Rydberg blockade on a king's graph with vacancies (18 atoms), at detuning Δ = 0

18 atoms sit on a square grid of spacing 1 (dots are empty):
  1  2  3  .  4
  5  6  7  8  9
 10 11 12 13 14
 15 16 17 18  .
A radius of 1.6 blockades 47 pairs. No such pair may be doubly excited. In units of half the Rabi frequency, H = −Σ σˣᵢ − Δk on the allowed configurations, where k counts excited atoms and Δ = 0. Bound the lowest energy E₀.

Bounds, including those on Hψ/ψ, ⟨k⟩ and the cliques' levels, are rounded outwards (lower ones down, upper ones up). Widths come from the printed bounds.

Keeping the blockade only inside the cliques {1,5}, {2,3,6,7}, {4}, {8,9,14}, {10,11,15,16}, {12,13,17,18} enlarges the space, which can only lower the energy. Each clique is then a superatom whose drive grows as √size, with lowest level −√4 = −2, −√3 > −1.733, −√2 > −1.415 and −√1 = −1, so E₀ ≥ −3×2 − 1.733 − 1.415 − 1 = −10.148.

Off-diagonal elements are ≤ 0, so E₀ ≥ min Hψ/ψ for any ψ > 0 (Barta). The N(k) configurations with k excitations leave at most F(k) atoms free to be excited. Take ψ = 0.58ᵏ. Then Hψ/ψ (last column) is lowest for an excited set that leaves the most free:
k | N | such a set | its free atoms | F | −k/0.58 − 0.58F ≥
0 | 1 | {} | {1…18} | 18 | −10.44
1 | 18 | {4} | {1,2,3,5,6,7,10…18} | 15 | −10.43
2 | 106 | {4,14} | {1,2,3,5,6,7,10,11,12,15,16,17} | 12 | −10.41
3 | 253 | {1,3,4} | {10…18} | 9 | −10.4
4 | 247 | {1,3,4,14} | {10,11,12,15,16,17} | 6 | −10.38
5 | 89 | {1,3,4,10,14} | {12,17} | 2 | −9.79
6 | 9 | {1,3,4,10,12,14} | {} | 0 | −10.35
So this ψ gives E₀ ≥ −10.44. From above, ψ = 0.5ᵏ weights the rows by N×0.25ᵏ ≈ 1, 4.50, 6.63, 3.95, 0.965, 0.0869, 0.00220. The unrounded weights give ⟨k⟩ ≥ 1.979, so E₀ ≤ −(2/0.5)⟨k⟩ ≤ −7.91.

Now let ψ be any function of k. Barta gives E₀ ≥ −10.35 if every ratio r(k) = ψ(k+1)/ψ(k) has F(k)r(k) ≤ 10.35 − k/r(k−1). Rounding each down:
  r(0) = 10.35/18 → 0.575
  r(1) = (10.35 − 1/0.575)/15 → 0.574
  r(2) = (10.35 − 2/0.574)/12 → 0.572
  r(3) = (10.35 − 3/0.572)/9 → 0.567
  r(4) = (10.35 − 4/0.567)/6 → 0.549
  r(5) = (10.35 − 5/0.549)/2 → 0.621
and finally 10.35 − 6/0.621 ≈ 0.69 ≥ 0. This is a tridiagonal eigenproblem with squared off-diagonals (k+1)F(k) = 18, 30, 36, 36, 30, 12. Rayleigh's upper bound replaces F(k) by its mean (k+1)N(k+1)/N(k), giving 18, 2²×106/18 ≈ 23.6, 3²×253/106 ≈ 21.5, 4²×247/253 ≈ 15.6, 5²×89/247 ≈ 9.01, 6²×9/89 ≈ 3.64.

Barta's and Rayleigh's bounds, each optimized separately, with parameters counted after symmetry and widths relative to the 8.2505 that driving provably gains:
  ψ(k), from the two tridiagonal eigenvalues (6 parameters): [−10.3417, −7.9517], 29%
  a factor per excited atom (18 parameters, 0.1 s): [−9.5024, −8.2176], 16%
  × a function of k (23 parameters, 0.2 s): [−8.9441, −8.2260], 8.7%
  × a factor per free atom (38 parameters, 0.3 s): [−8.4019, −8.2486], 1.9%
  × pair factors at distance 2 in the blockade graph (86 parameters, 2 s): [−8.3311, −8.2495], 0.99%
  eigenvector (all 723 configurations): [−8.2506, −8.2505]

Elsewhere ψ(k) gives [−3.88, −3.49] at Δ = −4, [−17.65, −14.24] at Δ = 2 and [−120.61, −120.18] at Δ = 20. For large Δ the ends approach −6Δ − 12/Δ and −6Δ − 3.64/Δ.